The third light-hole miniband of a GaAs/AlGaAs superlattice with seven layers in 18 nm

At zero in-plane momentum, a light hole's envelope u(z) has H = −(d/dz) p (d/dz) + V, with p = (38.1/m) meV nm² for a relative mass m. These model layers repeat without end:

layer | material | d (nm) | V (meV) | m
1 | Al0.4Ga0.6As | 2.5 | 200 | 0.13
2 | GaAs | 3 | 0 | 0.09
3 | Al0.4Ga0.6As | 1.5 | 200 | 0.13
4 | GaAs | 3 | 0 | 0.09
5 | Al0.4Ga0.6As | 2.5 | 200 | 0.13
6 | GaAs | 3 | 0 | 0.09
7 | Al0.1Ga0.9As | 2.5 | 50 | 0.1

Enclose miniband 3 for all Bloch vectors, in meV.

All bounds are rounded outwards (lower ones down, upper ones up). Widths, gaps and percentages come from the printed bounds.

A free (Neumann) cut lets u jump, so it can only lower the levels. A hard (Dirichlet) one forces u = 0, and can only raise them. Neither leaves any dependence on the Bloch vector. Cutting all seven interfaces leaves boxes with levels V + p(jπ/d)², from j = 0 if free and j = 1 if hard. Here p ≈ 293.1, 423.3, 293.1, 423.3, 293.1, 423.3, 381.0 and pπ²/d² ≈ 462.8, 464.2, 1286, 464.2, 462.8, 464.2, 601.7. Rounded outwards, the free levels start 0, 0, 0, 50 and the hard ones 465, 465, 465, 652.

Cutting through the middles of layers 1, 3 and 5 leaves three wells.

between layers | lowest free levels ≥ | lowest hard levels ≤
1 and 3 | 66.2, 298.8 | 151.8, 632.7
3 and 5 | 66.2, 298.8 | 151.8, 632.7
5 and 1 | 58.1, 178.7 | 80.1, 273.7

Sorted, these put miniband 3 in [66.2, 151.8] and miniband 4 above 178.7, which proves a gap between them.

Each level is certified by a count. A layer's solution with end values u and w gives ⟨H − E⟩ = a(u² + w²) − 2buw, where q = √(|E − V|/p), a = pq cot qd and b = pq/sin qd (hyperbolic if E < V). Adding these forms gives an exact Schur complement, a cyclic matrix in which neighbouring interfaces couple by −b (the last by +b if u is antiperiodic). So the levels below E number Σ ⌊qd/π⌋, over layers with E > V, plus that matrix's negative pivots (Wittrick–Williams).

By Floquet theory the bottom of miniband 3 is the third periodic level. At E = 122.6, with p and q unrounded in the later columns:

layer | E − V | q | qd | a | b
1 | −77.4 | 0.5139 | 1.285 | 175.59 | 90.27
2 | 122.6 | 0.5382 | 1.614 | −9.95 | 228.03
3 | −77.4 | 0.5139 | 0.771 | 232.63 | 177.30
4 | 122.6 | 0.5382 | 1.614 | −9.95 | 228.03
5 | −77.4 | 0.5139 | 1.285 | 175.59 | 90.27
6 | 122.6 | 0.5382 | 1.614 | −9.95 | 228.03
7 | 72.6 | 0.4365 | 1.091 | 86.48 | 187.45

From the interface before layer 1, the diagonal is 262.07, 165.64, 222.68, 222.68, 165.64, 165.64, 76.53 and the corner entry −187.45. These rounded entries have pivots 262, 135, −164, 415, 40.2, −36.9, 26.5, of the same signs as the exact ones, so the count is 0 + 2 = 2 and the bottom is above 122.6.

The top of miniband 3 is the third antiperiodic level. At E = 132.3:

layer | E − V | q | qd | a | b
1 | −67.7 | 0.4806 | 1.202 | 168.870 | 93.144
2 | 132.3 | 0.5590 | 1.677 | −25.254 | 238.002
3 | −67.7 | 0.4806 | 0.721 | 228.117 | 179.432
4 | 132.3 | 0.5590 | 1.677 | −25.254 | 238.002
5 | −67.7 | 0.4806 | 1.202 | 168.870 | 93.144
6 | 132.3 | 0.5590 | 1.677 | −25.254 | 238.002
7 | 82.3 | 0.4648 | 1.162 | 76.726 | 192.985

From the interface before layer 1, the diagonal is 245.596, 143.616, 202.863, 202.863, 143.616, 143.616, 51.472 and the corner entry 192.985. These rounded entries have pivots 246, 108, −320, 303, −43.1, 345, −0.57, of the same signs as the exact ones, so the count is 0 + 3 = 3 and the top is below 132.3.

Bisecting on the same count gives the levels for each choice of cut:

cut at | bottom ≥ | top ≤ | excess over the last row's width | time
every interface | 0 | 465 | 4734% | –
every barrier | 66.2 | 151.8 | 790% | 0.5 s
middle of layer 1 only | 119.1 | 140.6 | 123% | 0.1 s on average
middle of layer 2 only | 98 | 209 | 1054% | –
middle of layer 3 only | 84.2 | 132.5 | 402% | –
middle of layer 4 only | 102 | 212 | 1043% | –
middle of layer 5 only | 117.6 | 139.4 | 127% | –
middle of layer 6 only | 97.5 | 168.2 | 635% | –
middle of layer 7 only | 118.5 | 137.4 | 96% | –
no cut | 122.67 | 132.29 | – | 0.1 s

With no cut, the bottom is also at most 122.68 and the top at least 132.28, so the width lies in [9.60, 9.62]. Miniband 2 ends in [84.01, 84.02], so the gap below lies in [38.65, 38.67]. Miniband 4 starts in [212.65, 212.66], so the gap above lies in [80.36, 80.38].